10 + 2 unequal charges on the sphere S² with the logarithmic repulsion −ln r

12 classical particles lie on the unit sphere in ℝ³: 10 of kind A with charge q = 1 and 2 of kind B with charge q = 6. A pair at chord distance r has the energy qq′ times −ln r. Enclose the lowest total energy E₀.

Bounds are rounded outwards (lower ones down, upper ones up). Unless stated otherwise, gaps come from the printed bounds, and shares of the gap are rounded so that they add up.

With t = x·y = 1 − r²/2, two unit charges have f(t) = −½ ln(2 − 2t). The zonal polynomials of S² are P₁ = t, P₂ = (3t² − 1)/2, P₃ = (5t³ − 3t)/2, P₄ = (35t⁴ − 30t² + 3)/8, … By the addition theorem, Σ_ij z_i z_j P_k(t_ij) ≥ 0 for any weights z.

First take z = q. Then any h = Σ c_k P_k ≤ f with c₁, c₂, … ≥ 0 gives E₀ ≥ [484c₀ − 82h(1)]/2, as Σq = 22 and Σq² = 82. That is the Delsarte–Yudin problem for M = 242/41 ≈ 5.902 equal particles. If their low multipoles vanished, a particle's partners would have Σ t^j = M⟨t^j⟩ − 1, with the uniform average ⟨t^j⟩, that is −1, 0.9675, −1, … The best h of degree m touches f at the nodes t of their Gauss or Radau rule, with weights w, and proves 41 Σ w f. The table uses the unrounded t and w.
m | t (w) | f(t) | lower bound
1 | −0.204 (4.9) | −0.4394 | −88.4
2 | −1 (0.97), −0.008 (3.94) | −0.6931, −0.3507 | −84.08

A single h touches f at the same t for all pairs, whatever their charges. Instead give pairs of the kinds a and b their own h_ab = c_ab + Σ G_k[a, b] P_k ≤ f. If the matrices G_k are positive semidefinite, each multipole term T_k = ½ Σ_ij q_i q_j G_k[a_i, a_j] P_k(t_ij) is nonnegative, and E is a constant plus Σ_pairs qq′(f − h_ab) + Σ T_k. A certificate of degree 4, checked in interval arithmetic, is
h_AA = −0.23063 + 0.6596 P₁ + 0.2812 P₂ + 0.1304 P₃ + 0.0462 P₄
h_AB = −0.28686 + 0.5094 P₁ + 0.1108 P₂ + 0.0033 P₃ − 0.0118 P₄
h_BB = −0.34635 + 0.3935 P₁ + 0.0437 P₂ + 0.0001 P₃ + 0.0031 P₄
The G_k pass an exact positivity test, with determinants 6.4×10⁻⁵, 1.2×10⁻⁵, 2.2×10⁻⁶, 4.0×10⁻⁶. The constant is qq′c_ab for each pair, less ½q² Σ_k G_k[a, a] for each particle:
E₀ ≥ 45 × (−0.23063) + 120 × (−0.28686) + 36 × (−0.34635) − 5 × 1.1174 − 36 × 0.4404 = −78.71155.

Semidefinite programs give the best certificates. The middle columns are the dual optimum's nearest shell with at least 0.05 partners, as t (partners), and are uncertified.
degree | A around A | A around B | B around B | lower bound | seconds
1 | 0.088 (9) | −0.196 (10) | −0.57 (1) | −86.47 | 0.07
2 | 0.43 (6.74) | −0.057 (8.78) | −0.641 (1) | −80.99 | 0.1
4 | 0.645 (4.14) | 0.044 (7.62) | −0.51 (0.6) | −78.699 | 0.2
5 | 0.69 (3.49) | 0.08 (6.78) | −0.547 (0.73) | −78.415 | 0.2
9 | 0.689 (3.47) | 0.111 (5.94) | −0.512 (0.79) | −78.3537 | 0.4
16 | 0.689 (3.34) | 0.112 (6.28) | −0.513 (0.62) | −78.3527 | 0.8

The best of 800 numerical descents (point group C2v) has its nearest pairs in these ranges (up to four in a row).
pairs | t (partners) | energy of all such pairs
A around A | 0.72 to 0.67 (3), 0.59 (0.8), 0.19 to 0.17 (0.6), 0.07 (1.6) | −7.46767
A around B | 0.16 to 0.12 (5), −0.46 (2), −0.57 (2), −0.94 (1) | −51.17520
B around B | −0.49 (1) | −19.66171
So −78.3527 ≤ E₀ ≤ −78.3045. Relative to the correlation energy (the 39.48 saved over random positions), the gap is 15% with a single h of degree 2, and with matrices 21% at degree 1, 6.8% at 2, 1.0% at 4, 0.28% at 5, 0.12% at 9 and 0.12% at 16.

From unrounded values, the last gap comes from T₇ (24%), T₅ (17%), T₆ (16%), T₄ (15%) and other terms, each no larger (28% in all). In the degree-16 certificate, the top eigenvectors of G₁, G₂, …, times the charges, weight a B 4.57, 2.28, 0.03, −1.28, −1.15, 0.35 times as much as an A, against the charge ratio 6.